Stability against breakup of a biexciton with hole masses 5 and 2 and electron masses 10 and 1 in a plane

Four point charges move in a continuous plane, with H = Σ pᵢ²/2mᵢ + Σᵢ<ⱼ qᵢqⱼ/rᵢⱼ and ħ = 1. Particles 1 to 4 have charges −1, +1, +1, −1 and masses 10, 5, 2, 1. E is the bottom of the spectrum, at zero total momentum. Labels such as 12 name groups of particles. Is there a bound state, and by how much?

All bounds are rounded outwards (lower ones down, upper ones up), with T and the required −V rounded up. Percentages come from the printed numbers and, except the first trial function's, are rounded down.

By the HVZ theorem the continuum starts at the lowest breakup into two fragments. A trial energy proves binding only against lower bounds on those. A fragment with no attraction counts as 0, and a pair with attraction −g/r and ν = 1/mᵢ + 1/mⱼ has −2g²/ν. Triples are bounded below by a verified local energy (Barta) or by their pairs. Upper bounds come from Gaussians or from their own breakups. Rounded outwards:
12: g = 1, ν = 0.3, energy [−6.6667, −6.6666]
13: g = 1, ν = 0.6, energy [−3.3334, −3.3333]
24: g = 1, ν = 1.2, energy [−1.6667, −1.6666]
34: g = 1, ν = 1.5, energy [−1.3334, −1.3333]
123: [−6.6866, −6.6668], at least 0.0014% below its pair 12
124: [−6.6807, −6.6666], not shown to be below its pair 12
134: [−3.3468, −3.3333], not shown to be below its pair 13
234: [−1.7806, −1.7654], at least 5.9% below its pair 24

The breakups are:
fragments | their charges | energy
12 + 34 | 0, 0 | [−8.0001, −7.9999]
123 + 4 | +1, −1 | [−6.6866, −6.6668]
124 + 3 | −1, +1 | [−6.6807, −6.6666]
13 + 24 | 0, 0 | [−5.0001, −4.9999]
134 + 2 | −1, +1 | [−3.3468, −3.3333]
234 + 1 | +1, −1 | [−1.7806, −1.7654]
14 + 23 | −2, +2 | 0
The lowest is 12 + 34.

A first trial function is exp(−Σ aᵢⱼrᵢⱼ²), with a₁₂ = 17, a₁₃ = 0.029, a₂₄ = 0.0073, a₃₄ = 0.69 and the rest zero. Its kinetic energy is Σaν ≈ (17 × 0.3 + 0.029 × 0.6 + 0.0073 × 1.2 + 0.69 × 1.5) ≈ 6.16. Each ⟨1/r⟩ is √(2π/Ω), where Ω is the pair's resistance in a network of conductances aᵢⱼ: Ω₁₂ = 0.05880, Ω₁₃ = 27.61, Ω₁₄ = 28.47, Ω₂₃ = 27.64, Ω₂₄ = 28.50, Ω₃₄ = 1.437. The potential energy is −10.34 − 0.4770 + 0.4698 + 0.4768 − 0.4695 − 2.091 ≈ −12.43. The total, about −6.27, is 22% short of −8.0001.

Sums of such Gaussians, with every aᵢⱼ locally optimized as a random search adds terms, under a growing cap on their widths, give in ball arithmetic the upper bounds U. Margins are relative, and rounded down.
Gaussians | U | margin below −8.0001 | seconds
1 | −6.27 | −21.7% | 0.05
3 | −7.57 | −5.38% | 0.2
8 | −7.95 | −0.627% | 0.5
20 | −7.9955 | −0.0575% | 1.1
60 | −8.0157 | 0.194% | 2.2
200 | −8.0204 | 0.253% | 7.8

U first passes −8.0001 with 60 Gaussians. The system is bound, by at least 0.0203. A separate splitting of H into triples gives E ≥ −8.604, so the binding energy is at most 0.605.

In the last trial state (⟨1/r⟩ is rounded so as to raise the energy, and ⟨r⟩ is uncertified):
pairs | qᵢqⱼ | ⟨1/r⟩ | ⟨r⟩ | ⟨r⟩ of the pair alone
12 | −1 | 13.147 | 0.154 | 0.150
13 | −1 | 1.2838 | 1.99 | 0.300
14 | +1 | 0.99430 | 2.08 | –
23 | +1 | 1.1091 | 2.00 | –
24 | −1 | 1.0509 | 2.08 | 0.600
34 | −1 | 2.6617 | 0.748 | 0.750
Its potential energy is thus V ≤ −16.040, and its kinetic energy is found to be T ≤ 21.938/m₁ + 21.747/m₂ + 1.1007/m₃ + 0.92713/m₄. For other masses the same state, best dilated, gives E ≤ −V²/(4T). That proves binding if it's below each breakup whose fragments don't have opposite charges, since a 1/r tail binds any that do. For example:
change | T | E ≤ | those breakups ≥ | verdict
m₁ × 0.8 | 8.5692 | −7.505 | −7.488 (12 + 34) | bound
m₁ × 1.25 | 7.5820 | −8.483 | −8.477 (12 + 34) | bound
m₂ × 0.8 | 9.1081 | −7.061 | −7.048 (12 + 34) | bound
m₂ × 1.25 | 7.1508 | −8.994 | −9.026 (12 + 34) | undecided
m₃ × 0.8 | 8.1583 | −7.884 | −7.898 (12 + 34) | undecided
m₃ × 1.25 | 7.9107 | −8.130 | −8.096 (12 + 34) | bound
m₄ × 0.8 | 8.2525 | −7.794 | −7.810 (12 + 34) | undecided
m₄ × 1.25 | 7.8353 | −8.209 | −8.206 (12 + 34) | bound
At the original masses it's enough that −V ≥ 16.021 > √(4 × 8.0207 × 8.0001). The repulsions add up to at most 2.104 and can only raise thresholds, so they could all be 0.90% stronger.